A band-filling lower bound for the infinite-U Hubbard model on the face-centred cubic lattice at n = 1/4

Spin-½ electrons move on an infinite three-dimensional lattice, and the operators c are projected so that no site is doubly occupied. The bond vectors, in the lattice basis, are (1,0,0), (0,1,0), (0,0,1), (1,0,−1), (1,−1,0), (0,1,−1). Each site has twelve bonds.

  H = −Σ_bonds t T_ij,

with T_ij = Σ_σ (c†_iσ c_jσ + h.c.) and n_i = n_i↑ + n_i↓. Here t = 1. There are n = 1/4 electrons per site, and e is the ground-state energy per site. How well does Pauli's principle for the projected operators bound e?

Bounds are rounded outwards (lower ones down, upper ones up), and a tiny safety margin can shift even round values. Gaps and percentages come from the printed numbers.

All sites are equivalent, so a ground state averaged over lattice symmetries and spin rotations has ⟨n_iσ⟩ = 1/8. The projected operators obey {c_iσ, c†_jσ} = δ_ij (1 − n_i,−σ), so a level ε of the hopping matrix holds at most 7/8 of an electron of each spin. For any μ,
  e ≥ 0.25μ + 2 avg f(ε), with f = min(0, τ) and τ = (7/8)(ε − μ),
where avg is the mean over the levels.

The band is ε = −2 cos k₁ − 2 cos k₂ − 2 cos k₃ − 2 cos(k₁ − k₃) − 2 cos(k₁ − k₂) − 2 cos(k₂ − k₃). Let w sum the products of t over the walks of j steps from the origin to each site. By j:
    1: 1 on (−1,0,0), (−1,0,1), (−1,1,0), (0,−1,0), (0,−1,1), (0,0,−1), (0,0,1), (0,1,−1), (0,1,0), (1,−1,0), (1,0,−1), (1,0,0). Σw² = 12.
    2: 12 on (0,0,0); 4 on 18 sites; 2 on 24 sites; 1 on 12 sites. Σw² = 540.
    3: 48 on (0,0,0); 45 on 12 sites; 24 on 6 sites; 18 on 24 sites; 12 on 12 sites; 9 on 24 sites; 6 on 8 sites; 3 on 48 sites; 1 on 12 sites. Σw² = 42240.
    4: 540 on (0,0,0); 360 on 12 sites; 288 on 6 sites; 204 on 24 sites; 148 on 12 sites; 96 on 24 sites; 72 on 8 sites; 52 on 48 sites; 36 on 6 sites; 24 on 36 sites; 16 on 24 sites; 12 on 24 sites; 6 on 24 sites; 4 on 48 sites; 1 on 12 sites. Σw² = 4038300.
    5: 4320 on (0,0,0); 3520 on 12 sites; 2640 on 6 sites; 2080 on 24 sites; 1600 on 12 sites; 1240 on 24 sites; 960 on 8 sites; 710 on 48 sites; 480 on 6 sites; 405 on 12 sites; 370 on 24 sites; 280 on 24 sites; 220 on 24 sites; 160 on 24 sites; 115 on 48 sites; 100 on 24 sites; 50 on 48 sites; 40 on 12 sites; 30 on 24 sites; 25 on 24 sites; 20 on 24 sites; 10 on 48 sites; 5 on 48 sites; 1 on 12 sites. Σw² = 423550512.
The moment M_j = avg ε^j is (−1)^j w at the start, and M_2j = Σw². These and longer walks give M_1 = 0, M_2 = 12, M_3 = −48, M_4 = 540, M_5 = −4320, M_6 = 42240, M_7 = −403200 and M_8 = 4038300.

A site's |t| add up to 12, so x = ε/12 lies in [−1, 1], and any polynomial p(x) ≤ f there gives a bound. It suffices that p ≤ 0 and p ≤ τ, which exact root isolation confirms. The mean of x^j is M_j/12^j.
  μ = −3.6: τ = 0.875ε + 3.15, p = −6.304x² + 1.468x − 0.086, and −0.9 + 2(−0.086 − 6.304 × 1/12) gives e ≥ −2.1227.
  μ = −5.2: τ = 0.875ε + 4.55, p = −4.923x⁴ + 3.748x³ − 0.821x² + 0.041x − 0.001, and −1.3 + 2(−0.001 − 0.821 × 1/12 + 3.748 × (−1/36) − 4.923 × 5/192) gives e ≥ −1.9035.
  μ = −3.8: τ = 0.875ε + 3.325, p = −28.23x⁶ − 55.438x⁵ − 17.253x⁴ + 16.569x³ − 0.868x² − 0.269x − 0.01, and −0.95 + 2(−0.01 − 0.868 × 1/12 + 16.569 × (−1/36) − 17.253 × 5/192 − 55.438 × (−5/288) − 28.23 × 55/3888) gives e ≥ −1.8076.
For the last, with each entry rounded from its exact value:
ε | τ | f | p
−12 | −7.175 | −7.175 | −7.223
−9 | −4.550 | −4.550 | −4.614
−6 | −1.925 | −1.925 | −1.951
−3 | 0.700 | 0 | −0.276
0 | 3.325 | 0 | −0.010
3 | 5.950 | 0 | −0.001
6 | 8.575 | 0 | −1.542
9 | 11.200 | 0 | −17.349
12 | 13.825 | 0 | −85.499

Upper bounds come from trial states. Uncorrelated sites, filled at random, have energy 0. A Fermi sea with one fixed spin direction on each site (a net spin of 0.12 per site) gives e ≤ −1.2605. Separate rods holding 13/24 of the bonds, in matrix-product states of bond dimension 50, give e ≤ −1.1607. A gap is the distance from a lower bound to −1.2605, relative to the energy 1.2605 gained over the uncorrelated sites.

Higher degrees use longer walks:
highest degree allowed | μ | lower bound | gap | seconds
2 | −3.6 | −2.1227 | 68% | 0.2
4 | −5.2 | −1.9035 | 51% | 0.1
6 | −3.8 | −1.8076 | 43% | 0.1
8 | −4.38 | −1.7660 | 40% | 0.2
12 | −4.03 | −1.7362 | 38% | 0.5
16 | −3.99 | −1.7225 | 37% | 0.3
24 | −4.02 | −1.7109 | 36% | 1

Without the projection, the degree-24 bound on the free band is −1.8040, a gap of 43%. The table's last row closes 17% of that.

Anderson's bound instead spreads one cell of H − μN over equivalent terms of an operator h on the sites 001 010 011 100 101 110, numbered from 1, and takes its lowest level over all particle numbers. Sites are named by position, so 100 is the site at (1,0,0). The best weights, at μ = −7.42, round to
  h = −6(T_12 + T_13 + T_14 + T_15 + T_23 + T_24 + T_26 + T_35 + T_36 + T_45 + T_46 + T_56)/12 + 7.42(n_1 + n_2 + n_3 + n_4 + n_5 + n_6)/6.
With 0, 1, 2, … electrons the lowest levels are about 0.00, −0.763, −0.763, 1.00, 2.80, 4.68, 7.42. The proved minimum gives e ≥ −0.7634 − 7.42 × 0.25 = −2.6184. A separate certificate, not shown, has less rounded coefficients, and its own minimum over all particle numbers gives −2.6181.
Below, n varies, and new upper bounds are from mean-field states.
n | no projection | degree 24 | cluster | upper bound
1/8 | −1.1015 | −1.0858 | −1.5001 | −0.8936
1/4 | −1.8040 | −1.7109 | −2.6181 | −1.2605
1/2 | −2.5480 | −2.0493 | −2.7067 | −1.3067
3/4 | −2.7601 | −1.4960 | −1.8256 | −0.8501
7/8 | −2.7370 | −0.8863 | −1.1251 | −0.4667
The cluster never beats the degree-24 bound here.

Result: −1.7109 ≤ e ≤ −1.2605, a gap of 36%. The lower bound comes from band filling at degree 24, by a separate certificate that is not shown.